⁷⁶Sr in the p3/2–f5/2–p1/2 shell model with a Gaussian force, spin 0

⁷⁶Sr is modelled as ten protons and ten neutrons outside an inert ⁵⁶Ni core, in the finite basis of the orbits 1p3/2, 0f5/2 and 1p1/2 at ε = 0, 0.8 and 1.1 MeV. They interact only through the force v exp(−r₁₂²/(0.6 b)²), for oscillator orbitals of length b, with v = −72, −48, 0 and 0 MeV in triplet-even, singlet-even, triplet-odd and singlet-odd states. Bound E, the lowest of the 46 levels with spin I = 0.

Bounds are rounded outwards (lower ones down, upper ones up). Gaps come from the printed numbers.

Diagonal elements of the interaction V, in MeV:
p3/2–p3/2, J = 0…3: −1.04, −0.96, −0.28, −1.24
p3/2–f5/2, J = 1…4: −1.51, −0.65, −0.39, −0.68 (T = 0) and 0, −0.10, −0.02, −0.36 (T = 1)
p3/2–p1/2, J = 1, 2: −1.62, −1.24 (T = 0) and 0, −0.55 (T = 1)
f5/2–f5/2, J = 0…5: −1.05, −0.95, −0.29, −0.61, −0.13, −1.19
f5/2–p1/2, J = 2, 3: −0.38, −0.95 (T = 0) and −0.34, −0.01 (T = 1)
p1/2–p1/2, J = 0, 1: −0.52, −1.00
Between J = 0 pairs in p3/2, f5/2, p1/2, V ≈ [−1.04, −0.45, −0.74; −0.45, −1.05, −0.32; −0.74, −0.32, −0.52].

Average over all determinants of protons (p3/2)⁴ (f5/2)⁶, neutrons (p3/2)⁴ (f5/2)⁶. Pair counts times means of the unrounded V, isospin 0 then 1, are 10·(−1.1541) + 18·(−0.4026) for p3/2–p3/2, 24·(−0.6945) + 72·(−0.1600) for p3/2–f5/2 and 21·(−0.9616) + 45·(−0.2429) for f5/2–f5/2. With Σε = 9.6, this centroid, taken without regard to spin, is −68.50.

H is the sum over 190 pairs of V + (ε₁ + ε₂)/19, whose lowest eigenvalues, with their (J, T), are at least −2.455 (1, 0), −1.951 (1, 0), −1.866 (0, 1) and −1.405 (3, 0). So E ≥ 190·(−2.455) ≥ −466.45.

Minimizing ⟨H⟩ over two-body density matrices that obey necessary conditions gives a lower bound. Coupled to good angular momentum, the matrix has 63 entries, with ⟨I²⟩ = 0. D, Q and G require ⟨O†O⟩ ≥ 0 for O = aa, a†a† and a†a, and T1 and T2 require ⟨O†O + OO†⟩ ≥ 0 for a†a†a† and a†a†a, in blocks labelled by the rank and isospin of O. Where a row's optimum clearly violates a block not yet imposed, one is named.
conditions | blocks, largest size | E ≥ | gap | violated eigenvalue | time
D | 10, 5 | −406.796 | 4159% | G(0, 1): −23 | 20 ms
DQ | 20, 5 | −79.245 | 35% | G(0, 1): −0.43 | 30 ms
DG | 22, 8 | −78.847 | 30% | Q(2, 0): −0.18 | 70 ms
DQG | 32, 8 | −76.838 | 5.0% | T2(7/2, 1/2): −0.036 | 90 ms
+T1 | 45, 22 | −76.838 | 5.0% | T2(7/2, 1/2): −0.036 | 0.2 s
+T2 | 60, 66 | −76.541 | 1.2% | – | 1 s
From above, diagonalization (640 states, 0.1 s) gives −76.443. So −76.541 ≤ E ≤ −76.443 MeV, with the lower bound from the +T2 row, whose own certificate isn't printed. Gaps to that upper bound are shares of 7.943 MeV, the trial state's gain below the centroid.

In the trial state, the DQG certificate's squares make up its gap of 0.395 MeV (G 63%, Q 37%). Of its 12 G blocks, these matter most. Listed, from unrounded values, are the lowest eigenvalue at the DQ optimum, the MeV lost if the block is dropped, its squares' value in the trial state, and the main transitions in its leading square (where that is well determined).
block | eigenvalue | loss | value | transitions
(0, 1) | −0.43 | 0.30 | <0.001 | 48% f5/2→f5/2, 32% p3/2→p3/2, 20% p1/2→p1/2
(3, 0) | −0.13 | 0.28 | 0.09 | 67% f5/2→f5/2, 15% f5/2→p1/2, 15% f5/2→p3/2
(1, 0) | −0.10 | 0.15 | 0.02 | –
(2, 0) | −0.15 | 0.085 | 0.06 | 58% f5/2→p1/2, 27% f5/2→p3/2, 13% p1/2→f5/2
(4, 0) | 0.04 | 0.024 | 0.05 | 93% f5/2→p3/2, 7% p3/2→f5/2

The orbits' occupations (uncertified), and the number of pairs in the fullest J = 0 isotriplet:
optimum | p3/2 | f5/2 | p1/2 | pairs
DQ | 7.35 | 9.07 | 3.58 | 2.52
DQG | 7.84 | 8.36 | 3.80 | 3.62
+T1 | 7.84 | 8.36 | 3.80 | 3.62
+T2 | 7.89 | 8.26 | 3.85 | 3.33
diagonalization | 7.89 | 8.23 | 3.87 | 3.28

The lowest level of each of these spins, with the same H, has these two lower bounds and upper bound:
I | DQG | +T2 | E ≤
0 | −76.84 | −76.55 | −76.44
2 | −76.79 | −76.42 | −75.70
4 | −76.44 | −75.98 | −75.23
6 | −75.75 | −75.18 | −74.27
8 | −74.54 | −73.97 | −73.96
Above the I = 0 level, I = 2 lies at 0.02 to 0.85, I = 4 lies at 0.46 to 1.32 and I = 6 lies at 1.26 to 2.28 MeV, and I = 8 lies above it too.